Partition function of an Ising antiferromagnet on a wheel of 10 spokes

Spins σ = ±1 on sites a to k have H = −ΣJσσ′ over 20 bonds.
J = −1: ab, ac, af, ag, ai, aj, ak, bk, cd, de, ef, gh, ij
J = −2: ad, ae, ah, bc, fg, hi, jk
Bound ln Z at kT = 3.

Bounds are rounded outwards (lower ones down, upper ones up), and the gaps between them come from the printed numbers.

As a trial state, keep only the tree ad, ae, ah, bc, bk, fg, gh, hi, ij, jk. Correlations multiply along it, with t₁ = tanh(1/3) = 0.3215 and t₂ = tanh(2/3) = 0.5828, so the other bonds' J⟨σσ⟩ are: ab via hijk, t₁²t₂³; ac via hijkb, −t₁²t₂⁴; af via hg, t₁t₂²; ag via h, −t₁t₂; ai via h, −t₂²; aj via hi, t₁t₂²; ak via hij, −t₁t₂³; cd via bkjiha, t₁²t₂⁵; de via a, −t₂²; ef via ahg, −t₁t₂³. Gibbs–Bogoliubov adds (−t₁t₂ − 2t₂² + 2t₁t₂² − 2t₁t₂³ + t₁²t₂³ − t₁²t₂⁴ + t₁²t₂⁵)/T to 11 ln 2 + 7 ln cosh(2/3) + 3 ln cosh(1/3), so ln Z ≥ 8.987. Retuning the tree's correlations gives 9.042, with ah moving most, to −0.45.

If a random tree contains each bond with probability ρ, then H is the mean of tree models with couplings J/ρ, and convexity bounds ln Z from above. With the two trees
ab, ag, ai, ak, cd, de, ef, fg, hi, jk
ac, ad, ae, af, ah, aj, bc, bk, gh, ij
equally likely, ln Z ≤ 11 ln 2 + (13/2) ln cosh(2/3) + (7/2) ln cosh(4/3) ≤ 11.450. Weighting all spanning trees by Π|J| makes ρ = |J| times the effective resistance: it runs from about 0.36 on ai to about 0.71 on jk. The unrounded values give 11.281.

Any n sites can hold Σρ ≤ n − 1, and within that limit the best ρ evens out |J|/ρ. The densest part is the whole graph, with Σ|J| = 27 for ten tree bonds. So ln Z ≤ 11 ln 2 + 10 ln cosh(9/10) ≤ 11.223, whatever the signs.

Splitting Z by the relative signs of some spins merges them into one, which feels the sum of their fields. Each line bounds one branch's ln Z with its own best ρ, after any constant ΣJσσ′/T among the merged spins.
a = d: field −b − 2c − 3e − f − g − 2h − i − j − k; −2/3 + 10 ln 2 + ln cosh(1) + 8 ln cosh(11/12) ≤ 9.674
a = −d: field −b − e − f − g − 2h − i − j − k; 2/3 + 10 ln 2 + 6 ln cosh(5/6) + 3 ln cosh(2/3) ≤ 10.100
a = d = h: field −b − 2c − 3e − f − 2g − 3i − j − k; −4/3 + 9 ln 2 + 4 ln cosh(1) + 4 ln cosh(11/12) ≤ 8.1275
a = d = −h: field −b − 2c − 3e − f + i − j − k; 9 ln 2 + ln cosh(1) + 4 ln cosh(5/6) + 3 ln cosh(2/3) ≤ 8.5474
a = −d = h: field −b − e − f − 2g − 3i − j − k; 9 ln 2 + ln cosh(1) + 4 ln cosh(5/6) + 3 ln cosh(2/3) ≤ 8.5474
a = −d = −h: field −b − e − f + i − j − k; 4/3 + 9 ln 2 + 6 ln cosh(2/3) + 2 ln cosh(1/2) ≤ 9.0568
a = d = h = k: field −2b − 2c − 3e − f − 2g − 3i − 3j; −5/3 + 8 ln 2 + 2 ln cosh(7/6) + 5 ln cosh(1) ≤ 7.180
a = d = h = −k: field −2c − 3e − f − 2g − 3i + j; −1 + 8 ln 2 + 4 ln cosh(1) + 3 ln cosh(2/3) ≤ 6.903
a = d = −h = k: field −2b − 2c − 3e − f + i − 3j; −1/3 + 8 ln 2 + 4 ln cosh(1) + 3 ln cosh(2/3) ≤ 7.570
a = d = −h = −k: field −2c − 3e − f + i + j; 1/3 + 8 ln 2 + ln cosh(1) + 4 ln cosh(2/3) + 2 ln cosh(1/2) ≤ 7.383
a = −d = h = k: field −2b − e − f − 2g − 3i − 3j; −1/3 + 8 ln 2 + 2 ln cosh(7/6) + 2 ln cosh(5/6) + 3 ln cosh(2/3) ≤ 7.593
a = −d = h = −k: field −e − f − 2g − 3i + j; 1/3 + 8 ln 2 + ln cosh(1) + 2 ln cosh(5/6) + 3 ln cosh(2/3) ≤ 7.562
a = −d = −h = k: field −2b − e − f + i − 3j; 1 + 8 ln 2 + ln cosh(1) + 4 ln cosh(2/3) + 2 ln cosh(1/2) ≤ 8.050
a = −d = −h = −k: field −e − f + i + j; 5/3 + 8 ln 2 + 2 ln cosh(2/3) + 4 ln cosh(1/2) ≤ 8.108
The table sums Z over these branches and those of further splits, giving each its own retuned tree for the lower bound. The spins are picked greedily for the upper bound, in an untimed search. Gaps are relative to ln Z − 11 ln 2, which by enumeration is 1.659.
spins merged | ln Z ≥ | ln Z ≤ | gap | time
ad | 9.095 | 10.603 | 91% | 0.1 s
adh | 9.153 | 10.011 | 52% | 0.2 s
adhk | 9.197 | 9.694 | 30% | 0.2 s
adhkf | 9.240 | 9.466 | 14% | 0.4 s
adhkfi | 9.267 | 9.356 | 5.4% | 0.2 s
adhkfib | 9.283 | 9.284 | 0.060% | 0.1 s

Of ten rings of 3 bonds, all are frustrated; of ten rings of 4 bonds, none is frustrated. Enumeration gives the levels −15 (×6), −13 (×8), −11 (×86), −9 (×62), … and ln Z = 9.284. Bethe's choice ρ = 1 gives 9.786, which the bounds already show to be too high. At other temperatures, without branching, ln Z is bounded as follows.
T | tree ≥ | exact | reweighted ≤
12 | 7.72 | 7.76 | 7.88
6 | 8.01 | 8.11 | 8.61
3/2 | 12.34 | 12.81 | 18.97
3/4 | 21.53 | 21.95 | 36.71